Pairing of 8 active protons in orbits of a spherical Nilsson potential: quasi-spin bounds

Above a frozen core, the model keeps five levels (1s1/2, 0f7/2, 0f5/2, 1p3/2, 1p1/2) at ε = 0, 4.3, 7.7, 8.1, 9.6 MeV, with room for Ω = 1, 4, 3, 2, 1 time-reversed pairs. All 8 protons are paired (seniority 0). With p_j pairs in level j, and S₊ = Σ S_j₊ creating a pair in any state,
H = 8.6 p₂ + 15.4 p₃ + 16.2 p₄ + 19.2 p₅ − G S₊S₋, G = 2.5 MeV.
Bound the lowest energy E in this sector.

Bounds are rounded outwards (lower ones down, upper ones up), and the terms that go into them to the safe side. Gaps come from the printed numbers, unless stated otherwise.

The levels are quasi-spins 1/2, 2, 3/2, 1, 1/2, with S_j₊S_j₋ = p_j(Ω_j − p_j + 1). The Fermi sea p = (1, 3, 0, 0, 0) gives E ≤ 25.8 − 2.5·(1·1 + 3·2) = 8.3. The total quasi-spin is ≤ 11/2, so its Casimir gives S₊S₋ ≤ 4·8 = 32 and E ≥ 25.8 − 2.5·32 = −54.2. The state φ that attains 32 fills each level to 4/11, and has energy (4/11)·132.2 − 80 ≤ −31.9.

Cauchy–Schwarz. With weights w = 0.15, 0.32, 0.27, 0.18, 0.08 of sum 1, S₊S₋ ≤ Σ S_j₊S_j₋/w_j, so H ≥ Σ f_j(p_j) with convex f_j:
f₁ = −(2.5/0.15) p(2 − p), increments −16.7
f₂ = 8.6 p − (2.5/0.32) p(5 − p), increments −22.7, −7.0, 8.6, 24.2
f₃ = 15.4 p − (2.5/0.27) p(4 − p), increments −12.4, 6.1, 24.7
f₄ = 16.2 p − (2.5/0.18) p(3 − p), increments −11.6, 16.2
f₅ = 19.2 p − (2.5/0.08) p(2 − p), increments −12.1
The 4 smallest increments end at −12.1 (next: −11.6) and give p = (1, 1, 1, 0, 1), so E ≥ −16.67 − 22.65 − 12.38 + 0 − 12.05 ≥ −63.8.

Pair vibrations (RPA). Close the lowest two levels, with five pairs and energy 34.4. Let b = S_j₋/√Ω_j above and S_j₊/√Ω_j below. Then b†b is at most the number of excitations and [b, b†] ≤ 1, so Bogoliubov's sum of squares for true bosons, if stable, still bounds H from below. Give the bosons the coupling 0.33, and bound the other 2.17 of G by the Casimir. The modes solve
1/z + 4/(z − 8.6) + 3/(15.4 − z) + 2/(16.2 − z) + 1/(19.2 − z) = 1/0.33.
At z = 10.84 the left side is at most 0.0923 + 1.7858 + 0.6579 + 0.3732 + 0.1197 < 1/0.33, so this chemical potential is stable, and the roots below that are ≤ 0.32 and 10.84. Their shifts from the closed levels give the zero-point energy, and the missing pair counts at the chemical potential, so E ≥ 34.4 − 10.84 − (0.32 − 0) − (10.84 − 8.6) − 2.17·32 ≥ −48.5.

Two-level pieces. Write H as a sum of four pieces, each with one step of the spectrum and a share of G, so that E is at least the sum of their minima. With q pairs above level k, a piece is tridiagonal in q, for two quasi-spins that Perron–Frobenius makes maximal.
k | piece | quasi-spins | q | lowest ≥
1 | 8.6 q − 0.925 S₊S₋ | 1/2, 5 | 3 to 4 | −0.11
2 | 6.8 q − 1.275 S₊S₋ | 5/2, 3 | 0 to 4 | −28.28
3 | 0.8 q − 0.125 S₊S₋ | 4, 3/2 | 0 to 3 | −3.36
4 | 3 q − 0.175 S₊S₋ | 5, 1/2 | 0 to 1 | −5.13
Piece 1 has diagonal (2.675, 8.5) and off-diagonal −0.925·(√28). Shifted by 0.11, its pivots are 2.79, 0.0077 > 0.
Piece 3 has diagonal (−2.5, −1.825, −0.65, 1.025) and off-diagonal −0.125·(√60, √72, √42). Shifted by 3.36, its pivots are 0.860, 0.445, 0.181, 0.76 > 0.
Piece 4 has diagonal (−4.9, −1.375) and off-diagonal −0.175·(√28). Shifted by 5.13, its pivots are 0.230, 0.027 > 0.
Summing all four, E ≥ −36.88.

Barta. No off-diagonal element of H is positive, so E is at least the least local energy Hψ/ψ of any ψ > 0. With the amplitude Π x_j^p_j on each placement of the 4 pairs, Hψ/ψ = Σ 2ε_j p_j − G[4 + (Σ p_j/x_j)(Σ (Ω_j − p_j) x_j)]. For x = 1, 0.7608, 0.5854, 0.5713, 0.5218, the five lowest of the 35 fillings p and the highest are
(0, 0, 3, 0, 1): 65.4 − 2.5·(4 + 7.0412·5.1858) ≥ −35.89
(1, 0, 3, 0, 0): 46.2 − 2.5·(4 + 6.1248·4.7076) ≥ −35.89
(0, 0, 3, 1, 0): 62.4 − 2.5·(4 + 6.8751·5.1363) ≥ −35.89
(0, 0, 2, 1, 1): 66.2 − 2.5·(4 + 7.0834·5.1999) ≥ −35.89
(0, 0, 1, 2, 1): 67 − 2.5·(4 + 7.1255·5.214) ≥ −35.89
(0, 3, 0, 0, 1): 45 − 2.5·(4 + 5.8597·4.6596) ≥ −33.26
So E ≥ −35.89.

The projected BCS state (S₁₊ + 0.72 S₂₊ + 0.56 S₃₊ + 0.55 S₄₊ + 0.49 S₅₊)⁴|0⟩/4! has a squared norm of about 11.1, the t⁴ coefficient of (1 + t) (1 + 0.5184 t)⁴ (1 + 0.3136 t)³ (1 + 0.3025 t)² (1 + 0.2401 t). It has ⟨p⟩ ≈ 0.603, 1.69, 0.889, 0.576, 0.240 and, from unrounded values, Σ 2ε_j⟨p_j⟩ ≤ 42.1726 and ⟨S₊S₋⟩ ≥ 30.82348, so E ≤ 42.1726 − 2.5·30.82348 ≤ −34.886. Barta's least and greatest local energies Hψ/ψ for a converged ψ > 0 (35 components, 20 ms) give −34.890 ≤ E ≤ −34.889, with ⟨p⟩ ≈ 0.603, 1.70, 0.890, 0.568, 0.242. That upper bound is a gain of 43.189 MeV on the sea, of which this projected state misses 0.0069%.

The column G = 2.5 gives the gap from each lower bound above to −34.889, as a share of that gain. The other two use their own gains, and retuned, unrounded bounds.
method | G = 0.625 | G = 2.5 | G = 10 | time
Casimir | 331% | 45% | 9.4% | <1 ms
Cauchy–Schwarz | 171% | 67% | 48% | 50 ms
bosons | 172% | 32% | 6.9% | 0.1 s
two-level pieces | 50% | 4.6% | 0.24% | 70 ms
Barta | 39% | 2.3% | 0.11% | 40 ms